Bounds without integrals for a hindered plane rotor

(a) A plane rotor has H = −d²/dθ² + V with V = −(1/4) cos 2θ, on 2π-periodic functions and in units of its rotational constant. E₀ is its lowest energy. Enclose E₀ between the extremes of local energies.
(b) As in (a), with V = −cos 2θ.
(c) As in (a), with V = −4 cos 2θ.

Bounds are rounded outwards (lower ones down, upper ones up). Gaps and percentages come from the rounded numbers as printed.

(a) The ground state has no node, so work among states even in θ. With c = cos θ ∈ [−1, 1], V = 1/4 − c²/2.

The positive function φ = exp(−∫W dθ) has the local energy U = Hφ/φ = V + W′ − W². Barta's inequality gives E₀ ≥ inf U. If φ has finite energy, its energy is an average of U, so E₀ ≤ sup U too.

With W = ac sin θ, U = a²c⁴ + (−a² + 2a − 1/2)c² + 1/4 − a, and inf U is largest near a = 0.246. For W = (c/4) sin θ,
  W′ = c²/2 − 1/4 and W² = c²/16 − c⁴/16
  U = c⁴/16 − c²/16
  U + 1/64 = c⁴/16 − c²/16 + 1/64 = (1/16)(c² − 1/2)² ≥ 0
so E₀ ≥ −1/64 > −0.0157.

The same form can make sup U small instead. For W = (c/4) sin θ,
  W′ = c²/2 − 1/4 and W² = c²/16 − c⁴/16
  U = c⁴/16 − c²/16
  −U = (1/16)c²(1 − c²) ≥ 0
so E₀ ≤ 0. Here φ is smooth and bounded.

So −0.0157 ≤ E₀ ≤ 0.0000, a gap of 6.5% of the zero-point energy (0.242). Numerically (uncertified) E₀ ≈ −0.00780. On the same scale the lower bound misses it by 3.3%, and the upper by 3.2%.

(b) With c = cos θ ∈ [−1, 1], V = 1 − 2c².

With W = ac sin θ, U = a²c⁴ + (−a² + 2a − 2)c² + 1 − a, and inf U is largest near a = 0.862. For W = (4c/5) sin θ,
  W′ = 8c²/5 − 4/5 and W² = 16c²/25 − 16c⁴/25
  U = 16c⁴/25 − 26c²/25 + 1/5
  U + 9/40 = 16c⁴/25 − 26c²/25 + 17/40 = (16/25)(c² − 13/16)² + 1/400 ≥ 0
so E₀ ≥ −9/40 = −0.225.

The same form can make sup U small instead. For W = c sin θ,
  W′ = 2c² − 1 and W² = c² − c⁴
  U = c⁴ − c²
  −U = c²(1 − c²) ≥ 0
so E₀ ≤ 0. Here φ is smooth and bounded.

With W = (bc³ + ac) sin θ, U = b²c⁸ + (2ab − b²)c⁶ + (a² − 2ab + 4b)c⁴ + (−a² + 2a − 3b − 2)c² + 1 − a, and inf U is largest near a = 1.08 and b = −0.211. For W = (107c/100 − 41c³/200) sin θ,
  W′ = −41c⁴/50 + 551c²/200 − 107/100 and W² = −1681c⁸/40000 + 19229c⁶/40000 − 3959c⁴/2500 + 11449c²/10000
  U = 1681c⁸/40000 − 19229c⁶/40000 + 1909c⁴/2500 − 3899c²/10000 − 7/100
  U + 27/200 = (1 − c²)[(c² − 2/5)²(10127/25000 − 1681c²/40000) + 92c²/15625 + 117/625000] ≥ 0
so E₀ ≥ −27/200 = −0.135.

So −0.135 ≤ E₀ ≤ 0.000, a gap of 15% of the zero-point energy (0.878). Numerically (uncertified) E₀ ≈ −0.1218. On the same scale the lower bounds −0.225 and −0.135 miss it by 12% and 1.5%, and the upper by 14%.

(c) With c = cos θ ∈ [−1, 1], V = 4 − 8c².

With W = ac sin θ, U = a²c⁴ + (−a² + 2a − 8)c² + 4 − a, and inf U is largest near a = 2.29. For W = (5c/2) sin θ,
  W′ = 5c² − 5/2 and W² = 25c²/4 − 25c⁴/4
  U = 25c⁴/4 − 37c²/4 + 3/2
  U + 77/40 = 25c⁴/4 − 37c²/4 + 137/40 = (25/4)(c² − 37/50)² + 1/400 ≥ 0
so E₀ ≥ −77/40 > −1.93.

The same form can make sup U small instead. For W = 4c sin θ,
  W′ = 8c² − 4 and W² = 16c² − 16c⁴
  U = 16c⁴ − 16c²
  −U = 16c²(1 − c²) ≥ 0
so E₀ ≤ 0. Here φ is smooth and bounded.

With W = (bc³ + ac) sin θ, U = b²c⁸ + (2ab − b²)c⁶ + (a² − 2ab + 4b)c⁴ + (−a² + 2a − 3b − 8)c² + 4 − a, and inf U is largest near a = 3.47 and b = −1.09. For W = (7c/2 − 9c³/8) sin θ,
  W′ = −9c⁴/2 + 83c²/8 − 7/2 and W² = −81c⁸/64 + 585c⁶/64 − 161c⁴/8 + 49c²/4
  U = 81c⁸/64 − 585c⁶/64 + 125c⁴/8 − 79c²/8 + 1/2
  U + 13/8 = (1 − c²)[(c² − 2/3)²(35/16 − 81c²/64) + 4(c² − 205/384)² + 157/12288] ≥ 0
so E₀ ≥ −13/8 > −1.63.

The same form can make sup U small instead. For W = (16c/3 − 8c³/3) sin θ,
  W′ = −32c⁴/3 + 56c²/3 − 16/3 and W² = −64c⁸/9 + 320c⁶/9 − 512c⁴/9 + 256c²/9
  U = 64c⁸/9 − 320c⁶/9 + 416c⁴/9 − 160c²/9 − 4/3
  −82/75 − U = c²(c² − 9/10)²(1024/45 − 64c²/9) + (112/225)(c² − 23/35)² + 986/39375 ≥ 0
so E₀ ≤ −82/75 < −1.09. Here φ is smooth and bounded.

So −1.63 ≤ E₀ ≤ −1.09, a gap of 22% of the zero-point energy (2.49). Numerically (uncertified) E₀ ≈ −1.514. On the same scale the lower bounds −1.93 and −1.63 miss it by 17% and 4.7%, and the upper bounds 0.00 and −1.09 by 61% and 17%.